Weighted cluster bounds for the mass-imbalanced Hubbard model on the NbO net at n = 1

Spin-½ electrons move on an infinite three-dimensional lattice with sites A, B and C in each cell. Each cell's bonds, with the far end's cell offset in brackets, are B–A(1,0,0), C–A(1,0,0), A–B(0,1,0), C–B(0,1,0), A–C(0,0,1), B–C(0,0,1). Each site has four bonds.

  H = Σ_bonds [−t↑ T↑_ij − t↓ T↓_ij] + Σ_sites (U/2) q_i²,

with T↑_ij = c†_i↑ c_j↑ + h.c., T↓_ij = c†_i↓ c_j↓ + h.c. and q_i = n_i − 1. Here t↑ = 1, t↓ = 0.2 and U = 5. There is n = 1 electron per site, with any magnetization, and e is the ground-state energy per site. How well do clusters of 2 to 8 sites bound e from below?

Bounds are rounded outwards (lower ones down, upper ones up), and levels are rounded down unless marked “about”. Unless stated otherwise, gaps and percentages come from the printed numbers.

Single bonds. Sharing each site's terms equally among its bonds writes H as a sum of two-site operators h.
  6 per cell: h = −T↑_12 − 0.2 T↓_12 + 0.625(q_1² + q_2²). With N = 0 to 4 electrons the lowest levels are 1.25, −0.375, 0.625 − 0.025√2929 ≥ −0.7281, −0.375 and 1.25.
A bond holds N = 2 on average, and that level lies on the levels' lower convex hull, so e ≥ 2 × [−0.7281] = −1.4562.

Upper bounds come from trial states. Uncorrelated sites, filled at random so as to minimize just the on-site terms, have energy 0. A Hartree–Fock state in a doubled cell (local spins up to 0.45, hardly any net spin, densities that differ by up to 0.17 on equivalent sites) gives e ≤ −0.3464. Separate rods holding 13/18 of the bonds, in matrix-product states of bond dimension 50, give e ≤ −0.2546. A gap is the distance from a lower bound to −0.3464, relative to the energy 0.3464 gained over the uncorrelated sites.

Anderson's clusters. Averaging a ground state over the lattice's symmetries keeps its energy and gives equivalent terms equal means. All sites are equivalent. So if a cluster operator h has the same total coefficient, for each type of term, as one cell of H − μ Σ q_i, then 3e = ⟨h⟩, which is at least the lowest level λ of h over all sectors of particle number and Sᶻ. Each bound has its own best μ, and a cluster's means refer to a mixture of the lowest states of h with the right density. The table gives the lower bound on e when each total is shared equally, and when the shares are optimized. Sites are named by position, so B100 is site B of cell (1,0,0).
row | sites | shape | bonds | largest sector | equal weights | optimized | gap | seconds
(a) | A000 B000 C001 | path | 2 | 9 | −0.9506 | −0.8456 | 144% | 0.1
(b) | A000 B000 C001 B011 | star | 3 | 36 | −0.7865 | −0.6086 | 76% | <0.1
(c) | A000 B000 C001 B011 A101 | star | 4 | 100 | −0.6989 | −0.4780 | 38% | 0.2
(d) | A000 B000 C000 C001 B010 A100 | 6-ring | 6 | 400 | −0.7236 | −0.7236 | 109% | 0.4
(e) | A000 B000 A001 C001 B011 A101 | tree | 5 | 400 | −0.7363 | −0.4733 | 37% | 1
(f) | A000 B000 C000 C001 B010 B011 A100 | 6-ring, one dangling site | 7 | 1225 | −0.6891 | −0.5885 | 70% | 3
(g) | A000 B000 A001 C001 B011 A101 A111 | tree | 6 | 1225 | −0.7022 | −0.4661 | 35% | 4
(h) | A000 B000 C000 C001 B010 B011 C011 A100 | 6-ring, two dangling sites | 8 | 4900 | −0.6702 | −0.5634 | 63% | 21
(i) | A000 B000 A001 C001 B011 C012 A101 A111 | tree | 7 | 4900 | −0.6709 | −0.4457 | 29% | 11
With equal weights (d), (e) and (g) each lose to some smaller cluster. Optimized, (b) with 4 sites beats every equal-weight row. At equal size, optimized (e) beats (d), (g) beats (f) and (i) beats (h) despite having fewer bonds.

Number the sites as listed, from 1. Row (a) has bonds 13 23. Its optimized weights, at μ = 0, round to
  h = −1.2(T↓_13 + T↓_23)/2 − 6(T↑_13 + T↑_23)/2 + 0.86(q_1² + q_2²)/2 + 6.64 q_3².
With 0, 1, 2, … electrons the lowest levels are about 7.50, −1.29, −2.28, −2.537, −2.28, −1.29, 7.50. The proved minimum gives e ≥ −2.5366/3 ≥ −0.8456.

Row (c) has bonds 13 23 34 35. Its optimized weights, at μ = 0, round to
  h = −1.2(T↓_13 + T↓_23 + T↓_34 + T↓_35)/4 − 6(T↑_13 + T↑_23 + T↑_34 + T↑_35)/4 + 0.54(q_1² + q_2² + q_4² + q_5²)/4 + 6.96 q_3².
The levels are about 7.50, −0.59, −1.12, −1.23, −1.34, −1.434, −1.34, −1.23, −1.12, −0.59, 7.50. The proved minimum gives e ≥ −1.4338/3 ≥ −0.4780.

Row (e) has bonds 14 24 35 45 46. Its optimized weights, at μ = 0, round to
  h = −0.79(T↓_14 + T↓_24 + T↓_46)/3 − 0.05 T↓_35 − 0.36 T↓_45 − 4.38(T↑_14 + T↑_24 + T↑_46)/3 − 0.05 T↑_35 − 1.57 T↑_45 + 0.3(q_1² + q_2² + q_6²)/3 − 0.01 q_3² + 6.7 q_4² + 0.51 q_5².
The levels are about 7.50, −0.36, −1.03, −1.26, −1.34, −1.420, −1.420, −1.420, −1.34, −1.26, −1.03, −0.36, 7.50. The proved minimum gives e ≥ −1.4199/3 = −0.4733.

Row (g) has bonds 14 24 35 45 46 57. In its certificate, at μ = 0, h is the sum over rows of the coefficient times the average of the operators.
operators | equal share | mean at equal shares (uncertified) | optimized coefficient, rounded
T↑_ij, total −6:
  T↑_14, T↑_24, T↑_46 | 1/2 | 0.47 | −4.2
  T↑_35, T↑_57 | 1/3 | 0.55 | −0.18
  T↑_45 | 1/6 | 0.31 | −1.62
T↓_ij, total −1.2:
  T↓_14, T↓_24, T↓_46 | 1/2 | 0.35 | −0.67
  T↓_35, T↓_57 | 1/3 | 0.43 | −0.17
  T↓_45 | 1/6 | 0.30 | −0.36
q_i², total 7.5:
  q_1², q_2², q_6² | 3/7 | 0.10 | 0.34
  q_3², q_7² | 2/7 | 0.12 | 0.01
  q_4² | 1/7 | 0.29 | 6.27
  q_5² | 1/7 | 0.25 | 0.88
The levels are about 7.50, 0.03, −0.91, −1.17, −1.26, −1.356, −1.394, −1.398, −1.394, −1.356, −1.26, −1.17, −0.91, 0.03, 7.50. The proved minimum gives e ≥ −1.3981/3 ≥ −0.4661. Equal weights let ⟨T↑_35⟩ exceed ⟨T↑_45⟩ by 0.24, and the optimum brings both to about 0.36.

Reweighting (g) gains 0.2361, or 66% of its gap at equal weights. By the unrounded bounds of separate runs, reweighting only q_i² gives 66% of that gain, only T↑_ij gives 8%, only T↓_ij gives 1% and only q_i gives under 1%. Reweighting all but q_i² gives 8%, all but T↑_ij gives 72%, all but T↓_ij gives 97% and all but q_i gives over 99%.

The gap 0.1197 of (g) splits among the terms of H by the difference of their uncertified means:
term | coefficient per site | mean in the bound | in the best trial state | part of the gap
T↑_ij | −2 | 0.358 | 0.284 | 0.148
T↓_ij | −0.4 | 0.337 | 0.095 | 0.097
q_i² | 2.5 | 0.154 | 0.104 | −0.125

Result: −0.4457 ≤ e ≤ −0.3464, a gap of 29%. The lower bound comes from row (i), by a separate certificate that is not shown.